The order of the low levels of BeLiHe⁷⁺ (line, R = 0.8 bohr)

Two electrons move in the continuum around fixed nuclei: Be, He and Li lie on a line in that order, with spacing R, where R = 0.8. In atomic units Ĥ = h₁ + h₂ + 1/r₁₂, with h = −∇²/2 − 4/r_Be − 2/r_He − 3/r_Li. Energies omit the nuclear repulsion, 6/0.8 + 8/0.8 + 12/1.6 = 25. The point group is C∞v, of whose rotations about the z axis only multiples of 45° are used to sort the states. Levels are numbered 1¹Σ⁺, 2¹Σ⁺, … in each sector. How much of their order can be proved?

Bounds are rounded outwards (lower ones down, upper ones up). Gaps come from the printed numbers.

The states of h below −1.84 are counted by the eigenvalues above 1 of its Birman–Schwinger kernel. Expanding that in 1950 Sturmians, with a bound on the rest, shows that eigenvalue number 32 is at most 0.967, so there are only 31: 11×σ + 6×π + 3×δ + φ. Gaussian orbitals |i⟩ approximate those, and 3×π + 4×σ + δ more allow for correlation. Bounds on their residuals prove h ≥ Σ eᵢ|i⟩⟨i| − 1.84(1 − P), where P projects on all 43. These are the main ones used below, with their radius about the centre of charge, their mean inverse distance from each kind of centre (which shows where they sit) and their e:

orbital | √⟨r²⟩ | ⟨1/r_Be⟩ | ⟨1/r_He⟩ | ⟨1/r_Li⟩ | e
1σ | 0.750 | 3.69 | 1.53 | 0.72 | −12.630
2σ | 0.837 | 1.12 | 1.81 | 2.44 | −10.058
3σ | 0.904 | 1.32 | 1.96 | 1.92 | −7.247
1π | 1.05 | 1.09 | 1.18 | 0.83 | −5.949
4σ | 1.5 | 1.05 | 0.86 | 0.62 | −4.838
2π | 1.4 | 0.88 | 0.88 | 0.92 | −4.396
5σ | 1.7 | 0.79 | 0.81 | 0.80 | −4.136

Without repulsion a configuration has its bare energy, the sum of its e. A state with an electron outside P is only known to lie above −12.630 − 1.84 = −14.470, a ceiling on every bound from these orbitals. Bazley's projection restores part of the repulsion: by Cauchy–Schwarz, 1/r₁₂ is at least the operator that is (Q r₁₂ Q)⁻¹ on a set Q of configurations and 0 elsewhere, so that replacement lowers every level. Here Q holds all 1849 products, and the true Ĥ in the same space gives upper bounds (34 s). Each gap is relative to the level's distance below the one-electron ion at −12.628.

level | leading configuration (uncertified) | its bare energy | lower | upper | gap
1¹Σ⁺ | (1σ)² 92% | −12.630 − 12.630 = −25.260 | −23.337 | −23.186 | 1.4%
1³Σ⁺ | 1σ 2σ 99% | −12.630 − 10.058 = −22.688 | −21.870 | −21.857 | 0.14%
2¹Σ⁺ | 1σ 2σ 89% | −12.630 − 10.058 = −22.688 | −21.581 | −21.494 | 0.98%
2³Σ⁺ | 1σ 3σ 99% | −12.630 − 7.247 = −19.877 | −18.902 | −18.871 | 0.50%
3¹Σ⁺ | (2σ)² 72% | −10.058 − 10.058 = −20.116 | −18.690 | −18.584 | 1.8%
4¹Σ⁺ | 1σ 3σ 71% | −12.630 − 7.247 = −19.877 | −18.566 | −18.436 | 2.2%
1³Π | 1σ 1π 97% | −12.630 − 5.949 = −18.579 | −17.642 | −17.625 | 0.34%
1¹Π | 1σ 1π 95% | −12.630 − 5.949 = −18.579 | −17.545 | −17.510 | 0.72%
3³Σ⁺ | 1σ 4σ 95% | −12.630 − 4.838 = −17.468 | −16.681 | −16.664 | 0.42%
5¹Σ⁺ | 1σ 4σ 88% | −12.630 − 4.838 = −17.468 | −16.612 | −16.570 | 1.1%
4³Σ⁺ | 2σ 3σ 99% | −10.058 − 7.247 = −17.305 | −16.337 | −16.308 | 0.79%
2³Π | 1σ 2π 96% | −12.630 − 4.396 = −17.026 | −16.251 | −16.226 | 0.69%
2¹Π | 1σ 2π 92% | −12.630 − 4.396 = −17.026 | −16.198 | −16.151 | 1.3%
5³Σ⁺ | 1σ 5σ 93% | −12.630 − 4.136 = −16.766 | −16.101 | −16.085 | 0.46%

The same calculation puts every other level at −16.056 or above, so exactly 5·1 + 2·2 + 5·3 + 2·6 = 36 states lie lower, counting each level's spin and spatial degeneracy. The proved order is 1¹Σ⁺ < 1³Σ⁺ < 2¹Σ⁺ < 2³Σ⁺ < 3¹Σ⁺ < 4¹Σ⁺ < 1³Π < 1¹Π < 3³Σ⁺ < 5¹Σ⁺ < 4³Σ⁺ < 2³Π < 2¹Π < 5³Σ⁺. Repulsion puts 2³Σ⁺ below 3¹Σ⁺, although 1σ 3σ starts 0.239 above (2σ)².

Separate Temple–Lehmann bounds with correlated Gaussians narrow 1¹Σ⁺ to [−23.195638, −23.195393], 1³Σ⁺ to [−21.858511, −21.858369] and 1³Π to [−17.62902, −17.62751].

Where one configuration makes up at least half of both a triplet and a singlet of the same symmetry, the best of these enclosures test Hund's rule. The means are those of the pure configuration in each spin:

configuration | levels | ⟨r₁₂⟩ | ⟨1/r₁₂⟩ | singlet − triplet | lower level
1σ 2σ | 1³Σ⁺, 2¹Σ⁺ | 1.34, 1.18 | 0.848, 1.21 | [0.277369, 0.364511] | triplet
1σ 3σ | 2³Σ⁺, 4¹Σ⁺ | 1.22, 1.13 | 1.01, 1.39 | [0.305, 0.466] | triplet
1σ 1π | 1³Π, 1¹Π | 1.18, 1.10 | 0.996, 1.17 | [0.08251, 0.11902] | triplet
1σ 4σ | 3³Σ⁺, 5¹Σ⁺ | 1.38, 1.36 | 0.844, 0.996 | [0.052, 0.111] | triplet
1σ 2π | 2³Π, 2¹Π | 1.50, 1.47 | 0.816, 0.906 | [0.028, 0.100] | triplet